Casimir bounds for a Heisenberg magnet on a graph of eleven sites and 14 bonds

Site i has spin sᵢ and spin vector Sᵢ (ħ = 1). Enclose the lowest eigenvalue E₀ of
  (a) H = 2S₁·S₂ + 2S₂·S₃ + 4S₂·S₄ + 2S₃·S₅ + S₃·S₆ + 4S₄·S₆ + S₄·S₇ + S₅·S₈ + 2S₆·S₈ + 2S₆·S₉ + 2S₇·S₉ + S₈·S₁₀ + 2S₉·S₁₀ + 2S₉·S₁₁, with all spins 1/2
  (b) H = 2S₁·S₂ + 2S₂·S₃ + 3S₂·S₄ + 2S₃·S₅ + 2S₃·S₆ + 2S₄·S₆ + 3S₄·S₇ + 2S₅·S₈ + 5S₆·S₈ + 3S₆·S₉ + 3S₇·S₉ + 5S₈·S₁₀ + 3S₉·S₁₀ + 3S₉·S₁₁, with all spins 1
  (c) H = S₁·S₂ + S₂·S₃ + S₂·S₄ + S₃·S₅ + S₃·S₆ + S₄·S₆ + S₄·S₇ + S₅·S₈ + S₆·S₈ + S₆·S₉ + S₇·S₉ + S₈·S₁₀ + S₉·S₁₀ + S₉·S₁₁, with all spins 1/2

Bounds are rounded outwards (lower ones down, upper ones up). Percentages come from the rounded numbers as printed.

(a) Giving each term its own lowest eigenvalue, E₀ ≥ −21. Larger blocks can do better, and the addition of angular momenta solves some of them.

If the spins of two groups of sites add up to p ≥ q, the scalar product of their spin vectors is at least −q(p + 1). Allowing stars (a site with some of its neighbours), write H as the sum of the left sides in
  2S₃·S₅ ≥ −2·(1/2)·(3/2) = −3/2
  S₄·S₆ ≥ −(1/2)·(3/2) = −3/4
  2S₂·(S₁ + S₃ + S₄) ≥ −2·(1/2)·(5/2) = −5/2
  S₄·(S₂ + S₆) ≥ −(1/2)·2 = −1
  S₄·(S₂ + S₆ + S₇) ≥ −(1/2)·(5/2) = −5/4
  S₆·(S₃ + S₄ + S₈ + S₉) ≥ −(1/2)·3 = −3/2
  S₈·(S₅ + S₆ + S₁₀) ≥ −5/4
  S₉·(S₇ + S₁₀ + S₁₁) ≥ −5/4
  S₉·(S₆ + S₇ + S₁₀ + S₁₁) ≥ −3/2
The shared terms add up: 1 + 1 + 1 + 1 = 4 for S₄·S₆; 2 + 1 + 1 = 4 for S₂·S₄; 1 + 1 = 2 for S₆·S₈, S₆·S₉, S₇·S₉, S₉·S₁₀, S₉·S₁₁. So E₀ ≥ −25/2 = −12.5. Allowing bipartite blocks (two groups with every bond between them) gains nothing.

For an upper bound, take the state with
  S₂ + S₆ (spin 1) and S₁ + S₄ (spin 1) coupled to spin 0, with scalar product −2
  S₇ + S₁₀ + S₁₁ (spin 3/2) and S₈ + S₉ (spin 1) coupled to spin 1/2 up, with scalar product −5/2 and ⟨S₇ᶻ⟩ = ⟨S₁₀ᶻ⟩ = ⟨S₁₁ᶻ⟩ = 5/18, ⟨S₈ᶻ⟩ = ⟨S₉ᶻ⟩ = −1/6
  the singlet S₃·S₅ = −3/4
In a group of sites at its largest spin p, Sᵢ acts as sᵢ/p times the group's spin, and an inner bond gives sᵢsⱼ. The moments follow from a rule: if spins p and q are coupled to total spin S with Sᶻ = S, the first has the mean z component [S(S+1) + p(p+1) − q(q+1)]/(2S + 2). A bond between separate factors of the state gives ⟨Sᵢᶻ⟩⟨Sⱼᶻ⟩. This gives ⟨H⟩ = 2·(−1/2) + 4·(−1/2) + 2·(−3/4) + 4·(−1/2) + 2·(−5/12) − 5/12 + 2·(−5/12) + 2·(−5/12) = −113/12 ≤ −9.4166.

Hence −12.5 ≤ E₀ ≤ −9.4166, a gap of 33% of the trial energy's depth below the spectrum's mean (at 0). Numerically (uncertified) E₀ ≈ −11.0177, so the upper bound has 52% of the slack.

(b) Term by term, E₀ ≥ −80.

Allowing stars, write H as the sum of the left sides in
  S₁·S₂ ≥ −1·2 = −2
  S₄·S₇ ≥ −2
  S₂·(S₁ + S₄) ≥ −1·3 = −3
  2S₃·(S₂ + S₅ + S₆) ≥ −2·1·4 = −8
  2S₄·(S₂ + S₆ + S₇) ≥ −8
  3S₈·(S₆ + S₁₀) ≥ −3·1·3 = −9
  2S₈·(S₅ + S₆ + S₁₀) ≥ −8
  3S₉·(S₆ + S₇ + S₁₀ + S₁₁) ≥ −3·1·5 = −15
Here 1 + 1 = 2 for S₁·S₂; 1 + 2 = 3 for S₄·S₇, S₂·S₄; 3 + 2 = 5 for S₆·S₈, S₈·S₁₀. So E₀ ≥ −55. Allowing bipartite blocks gains nothing.

For an upper bound, take the state with
  S₁ + S₃ + S₄ (spin 3) and S₂ coupled to spin 2 down, with scalar product −4 and ⟨S₁ᶻ⟩ = ⟨S₃ᶻ⟩ = ⟨S₄ᶻ⟩ = −8/9, ⟨S₂ᶻ⟩ = 2/3
  S₅ + S₆ + S₇ + S₁₀ + S₁₁ (spin 5) and S₈ + S₉ (spin 2) coupled to spin 3 up, with scalar product −12 and ⟨S₅ᶻ⟩ = ⟨S₆ᶻ⟩ = ⟨S₇ᶻ⟩ = ⟨S₁₀ᶻ⟩ = ⟨S₁₁ᶻ⟩ = 9/10, ⟨S₈ᶻ⟩ = ⟨S₉ᶻ⟩ = −3/4
This gives ⟨H⟩ = 2·(−4/3) + 2·(−4/3) + 3·(−4/3) + 2·(−8/9)·(9/10) + 2·(−8/9)·(9/10) + 2·(−8/9)·(9/10) + 3·(−8/9)·(9/10) + 2·(−6/5) + 5·(−6/5) + 3·(−6/5) + 3·(−6/5) + 5·(−6/5) + 3·(−6/5) + 3·(−6/5) = −136/3 ≤ −45.3333.

Hence −55 ≤ E₀ ≤ −45.3333, a gap of 21% of the trial energy's depth below the spectrum's mean (at 0).

(c) Term by term, E₀ ≥ −21/2.

Allowing stars, write H as the sum of the left sides in
  S₁·S₂ ≥ −(1/2)·(3/2) = −3/4
  S₃·(S₂ + S₅ + S₆) ≥ −(1/2)·(5/2) = −5/4
  S₄·(S₂ + S₆ + S₇) ≥ −5/4
  S₈·(S₅ + S₆ + S₁₀) ≥ −5/4
  S₉·(S₆ + S₇ + S₁₀ + S₁₁) ≥ −(1/2)·3 = −3/2
So E₀ ≥ −6. Allowing bipartite blocks gains nothing.

For an upper bound, take the state with
  S₅ + S₆ + S₇ + S₁₀ + S₁₁ (spin 5/2) and S₃ + S₄ + S₈ + S₉ (spin 2) coupled to spin 1/2 up, with scalar product −7 and ⟨S₃ᶻ⟩ = ⟨S₄ᶻ⟩ = ⟨S₈ᶻ⟩ = ⟨S₉ᶻ⟩ = −1/6, ⟨S₅ᶻ⟩ = ⟨S₆ᶻ⟩ = ⟨S₇ᶻ⟩ = ⟨S₁₀ᶻ⟩ = ⟨S₁₁ᶻ⟩ = 7/30
  the singlet S₁·S₂ = −3/4
This gives ⟨H⟩ = −3/4 − 7/20 − 7/20 − 7/20 − 7/20 − 7/20 − 7/20 − 7/20 − 7/20 − 7/20 − 7/20 − 7/20 = −23/5 = −4.6.

Hence −6 ≤ E₀ ≤ −4.6, a gap of 30% of the trial energy's depth below the spectrum's mean (at 0). Numerically E₀ ≈ −5.4482, so the upper bound has 61% of the slack.